The four lowest ³S levels of Ar¹⁴⁺, by Lehmann's method

Ar¹⁴⁺ has four electrons around a clamped point nucleus of charge Z = 18. In the continuum, H = Σᵢ(pᵢ²/2 − 18/rᵢ) + Σᵢ<ⱼ 1/rᵢⱼ hartree. The sector ³S has spin 1, L = 0 and even parity, with multiplets at E₁ ≤ E₂ ≤ …. Enclose E₁, E₂, E₃ and E₄.

Bounds and ranges are rounded outwards (lower ends down, upper ends up), with c and η rounded up. Gaps and the last table's ranges come from the printed numbers.

For a large nuclear charge Z, first-order perturbation theory gives:
order as Z → ∞ | configuration | energy | at Z = 18
1 | 97.5% 1s²2s3s and 2.5% 1s²2p3p | −(85/72)Z² + 1.2900Z | −359.28
2 | 97.5% 1s²2p3p and 2.5% 1s²2s3s | −(85/72)Z² + 1.3992Z | −357.31
3 | 99.1% 1s²2s4s and 0.9% 1s²2p4p | −(37/32)Z² + 1.1839Z | −353.31
4 | 99.1% 1s²2p4p and 0.9% 1s²2s4s | −(37/32)Z² + 1.2702Z | −351.76
5 | 99.7% 1s²2s5s and 0.3% 1s²2p5p | −(229/200)Z² + 1.1297Z | −350.65

Lehmann's method needs a proved count of the ³S levels below some ρ. Bazley's inequality 1/r₁₂ ≥ P(P r₁₂ P)⁻¹P gives solvable Hamiltonians below H, where P projects on pairs from a set of hydrogenic and compact Slater-type orbitals. All omitted orbitals of each l are lowered to the first of them (marked ≥) and feel no repulsion, so the lowest state that uses one is infinitely degenerate, and caps every bound.
orbitals | states | cap (core + omitted orbitals) | E₁ ≥ | E₂ ≥ | E₃ ≥ | E₄ ≥ | E₅ ≥
no repulsion | – | – | −382.5 | −382.5 | −374.625 | −374.625 | −370.98
1s–5s, 2p–5p | 370 | ²S + ≥6s at −354.240 | −363.572 | −362.060 | −357.379 | −356.166 | −354.597
1s–5s, 2p–5p + 2 compact | 885 | ²S + ≥6s at −352.088 | −361.319 | −359.961 | −355.195 | −354.123 | −352.437
1s–5s, 2p–5p + 5 compact | 2250 | ²S + ≥6s at −351.554 | −360.698 | −359.232 | −354.626 | −353.454 | −351.893
1s–6s, 2p–5p + 9 compact | 6816 | ²P° + ≥6p at −350.273 | −360.417 | −358.879 | −354.363 | −353.138 | −351.635
1s–6s, 2p–5p + 25 compact | 84211 | ²P° + ≥6p at −350.021 | −360.147 | −358.531 | −354.104 | −352.811 | −351.398

From above, 550 Gaussians exp(−Σ aᵢⱼ rᵢ·rⱼ), projected on ³S, give E₁ ≤ −359.9593, E₂ ≤ −358.236, E₃ ≤ −353.904 and E₄ ≤ −352.532. E₁ and E₂ are at least 1.4 apart; E₂ and E₃ are at least 4.1 apart; E₃ and E₄ are at least 1.0 apart; E₄ and E₅ are at least 1.1 apart. So exactly four levels lie below ρ = −351.398.

If (H − x)(H − ρ)/(H + c) is negative on a j-dimensional trial space, with H + c > 0, at least j levels lie between x and ρ. For normalized Ritz vectors ψᵢ with values Uᵢ, the inverse is needed only on Rᵢ = (H − Uᵢ)ψᵢ, and only from above (Goerisch). Split H into kinetic and potential energy, T + V. In this sector H ≥ −360.147, so a dilation gives 0.87T + V ≥ −360.147/0.87. Hence H + c ≥ 0.13(T + 40) for c = 419.2 ≥ 0.13 × 40 + 360.147/0.87. Heat kernels then give a matrix η ≥ ⟨Rᵢ,(T + 40)⁻¹Rⱼ⟩. As (ρ + c)/0.13 ≤ 522, level i loses about 522ηᵢᵢ/(ρ − Uᵢ) while that is well below the spacings. Otherwise a higher vector's loss can drag down the levels beneath it. The proved bounds solve the whole 4×4 problem, in ball arithmetic.
30 Gaussians (5.2 s): U = −359.434, −356.956, −353.287, −350.311. The last isn't below ρ, so this count gives no lower bound.
90 Gaussians (22 s): U = −359.900, −358.088, −353.822, −351.089. The last isn't below ρ, so this count gives no lower bound.
250 Gaussians (140 s):
  U₁ = −359.952, ‖R₁‖² = 2230, η₁₁ = 0.00717, proved E₁ ≥ −361.61
  U₂ = −358.221, ‖R₂‖² = 3310, η₂₂ = 0.0155, proved E₂ ≥ −360.38
  U₃ = −353.896, ‖R₃‖² = 2510, η₃₃ = 0.00946, proved E₃ ≥ −359.16
  U₄ = −352.510, ‖R₄‖² = 4860, η₄₄ = 0.0218, proved E₄ ≥ −355.77
550 Gaussians (700 s):
  U₁ = −359.9593, ‖R₁‖² = 1220, η₁₁ = 0.00113, proved E₁ ≥ −360.0283
  U₂ = −358.236, ‖R₂‖² = 1570, η₂₂ = 0.00269, proved E₂ ≥ −358.444
  U₃ = −353.904, ‖R₃‖² = 1340, η₃₃ = 0.00162, proved E₃ ≥ −354.286
  U₄ = −352.532, ‖R₄‖² = 1610, η₄₄ = 0.00371, proved E₄ ≥ −354.15

Lower bounds with 550 Gaussians, and gaps relative to binding energies of about 13.5, 11.7, 7.41 and 6.03:
method | E₁ | E₂ | E₃ | E₄
comparison Hamiltonian | −360.147 (1.4%) | −358.531 (2.5%) | −354.104 (2.7%) | −352.811 (4.6%)
Lehmann without the weight 1/(H + c) | −1776 (10000%) | −888 (4500%) | −582 (3100%) | −503 (2500%)
one vector, ρ = the next comparison level | −360.311 (2.6%) | −358.560 (2.8%) | −354.649 (10%) | −354.20 (28%)
one vector, ρ = the bound just proved for the level above | no bound | no bound | no bound | −354.20 (28%)
all four vectors together | −360.0283 (0.51%) | −358.444 (1.8%) | −354.286 (5.2%) | −354.15 (27%)
For E₁, moving ρ from −358.531 to −351.398 by including the higher vectors narrows the gap by a factor of 5.1.

The ³S continuum starts at the lowest ²S level of Ar¹⁵⁺, which a separate calculation puts in [−346.500, −346.498]. The best enclosures follow, with each binding energy also written as 112.5/ν². The last two columns are the trial states', and uncertified.
i | Eᵢ | Eᵢ − E₁ | binding | ν | ⟨Σrᵢ⟩ | repulsion
1 | [−360.0283, −359.9593] | 0 | [13.459, 13.531] | [2.8834, 2.8912] | 1.37 | 21.86
2 | [−358.444, −358.236] | [1.51, 1.80] | [11.73, 11.95] | [3.068, 3.097] | 1.29 | 23.33
3 | [−354.104, −353.904] | [5.85, 6.13] | [7.40, 7.61] | [3.844, 3.900] | 2.05 | 20.13
4 | [−352.811, −352.532] | [7.14, 7.50] | [6.03, 6.32] | [4.21, 4.32] | 1.98 | 21.30